Cutting an acyclic C₁₄H₁₆ non-Kekulé diradical into fragments: lower bounds in the Hubbard model

The molecule is C₁₄H₁₆, with the SMILES [CH2]C(=C)C(=C)C(=CC=C)C([CH2])=CC=C. Its 14 carbons, numbered in that order, have one π orbital each, and the 13 bonds are 1–2–3, 4–5, 6–7–8–9, 10–11, 12–13–14, 2–4, 4–6, 6–10 and 10–12. The Hamiltonian is H = −t Σ hᵢⱼ + U Σ nᵢ↑nᵢ↓, where hᵢⱼ = Σσ (c†ᵢσ cⱼσ + h.c.) hops along a bond. Here t = 1 and U = 3, so energies are in units of t.

We bound E₀, the lowest energy of this finite lattice model with 14 π electrons, using interacting pieces of at most six atoms.

Bounds are rounded outwards (lower ones down, upper ones up), unless marked “about”. Gaps and percentages come from the printed numbers.

From above, the best determinant found, which breaks spin symmetry with |n↑ − n↓| up to 0.82, gives −7.564 and a matrix-product state of bond dimension 200 gives E₀ ≤ −8.755, with a hopping energy of −13.7. For a lower bound, put xᵢ = nᵢ − 1 and qᵢ = xᵢ²/2. Since Σxᵢ = 0, the on-site terms equal 3Σqᵢ. If H is cut into pieces, E₀ is at least the sum of their lowest eigenvalues, each taken over all electron numbers N and spins S (Anderson's bound).

Start with the bonds. Each term is shared equally among those of the 13 pieces that contain it. Like pieces share a row.

piece | how many | N, S | energy ≥
−h₁₂ + 3q₁ + q₂ | 4 | 2, 0 | −1.2361
−h₂₄ + q₂ + q₄ | 3 | 2, 0 | −1.5616
−h₆₇ + q₆ + (3/2)q₇ | 2 | 2, 0 | −1.4704
−h₇₈ + (3/2)(q₇ + q₈) | 2 | 2, 0 | −1.3861
−h₈₉ + (3/2)q₈ + 3q₉ | 2 | 2, 0 | −1.1697

So E₀ ≥ −4×1.2361 − 3×1.5616 − 2×1.4704 − 2×1.3861 − 2×1.1697 = −17.6816. The pieces' ground states disagree: ⟨q₂⟩ is 0.138 in {1, 2} but 0.189 in {2, 4} (the symmetry-averaged trial state has 0.149). Moving a little of a term to the piece where it contributes the higher energy raises the sum.

The next table tunes the shares, then adds a free-electron piece that spans the whole graph (its minimum is −Σ|one-electron levels|), and then lets overlapping pieces trade terms Sᵢ·Sⱼ, xᵢxⱼ and longer hops that cancel in the sum. A piece that lies inside a larger one is dropped.

pieces | how many | atoms in each | equal | tuned | free piece | trades | gap/hopping energy | seconds
bonds | 13 | 2 | −17.682 | −17.541 | −13.220 | −13.220 | 33% | 2.0
stars (an atom and its neighbours) | 8 | 3–4 | −10.727 | −9.543 | −9.543 | −9.466 | 5.2% | 3.2
connected triples | 16 | 3 | −12.039 | −11.122 | −10.770 | −10.691 | 14% | 4.3
connected sets of four | 22 | 4 | −12.479 | −9.333 | −9.333 | −9.269 | 3.8% | 15
bonds with all their neighbours | 7 | 4–6 | −10.761 | −9.200 | −9.200 | −9.087 | 2.4% | 20

For the bonds with all their neighbours, the three steps remove 78%, 0% and 6% of the equal shares' gap. Without the free piece, the tuned bonds do worse than simply dropping U, which gives about −16.04.

Here is a whole certificate on the bonds with all their neighbours, with the shares from the column “tuned” rounded. One piece is left with no terms. A piece's slack is its mean in the trial state less its bound.

piece | copies | N, S | energy ≥ | slack
−(h₁₂ + h₂₃) − 0.8h₂₄ − 0.5h₄₅ − 0.25h₄₆ + 3(q₁ + q₃) + 3.05q₂ + 1.6q₄ + 1.3q₅ − 0.1q₆ | 1 | 5, 1/2 or 7, 1/2 | −2.380 | 0.032
−0.2(h₂₄ + h₆₇) − 0.5h₄₅ − 0.45h₄₆ − 0.15h₆,₁₀ − 0.05q₂ + 1.45q₄ + 1.7q₅ + 1.2q₆ | 1 | tie, 4 to 8 electrons | −1.029 | 0.075
−0.3h₄₆ − 0.45h₆₇ − 0.8h₆,₁₀ − 0.85h₁₀,₁₁ − 0.55h₁₀,₁₂ − 0.05q₄ + 2.35q₆ + 0.35q₇ + 2.85q₁₀ + 2.6q₁₁ + 0.15q₁₂ | 1 | 6, 0 | −1.997 | 0.167
−0.35h₆₇ − (h₇₈ + h₈₉) − 0.45q₆ + 2.65q₇ + 3(q₈ + q₉) | 1 | 4, 0 | −1.825 | 0.080
−0.05(h₆,₁₀ + h₁₂,₁₃) − 0.15(h₁₀,₁₁ + h₁₀,₁₂) + 0.45q₁₀ + 0.4q₁₁ + 0.3q₁₂ | 1 | 5, 1/2 | −0.295 | 0.027
−0.3h₁₀,₁₂ − 0.95h₁₂,₁₃ − h₁₃,₁₄ − 0.3q₁₀ + 2.55q₁₂ + 3(q₁₃ + q₁₄) | 1 | 4, 0 | −1.702 | 0.091

So E₀ ≥ −2.380 − 1.029 − 1.997 − 1.825 − 0.295 − 1.702 = −9.228. The slacks add up to 0.472, which is this certificate's gap up to rounding, and 35% of that lies in the piece on {4, 6, 7, 10, 11, 12}. The best entry in the table of all the cuts gives −9.087 ≤ E₀ ≤ −8.755.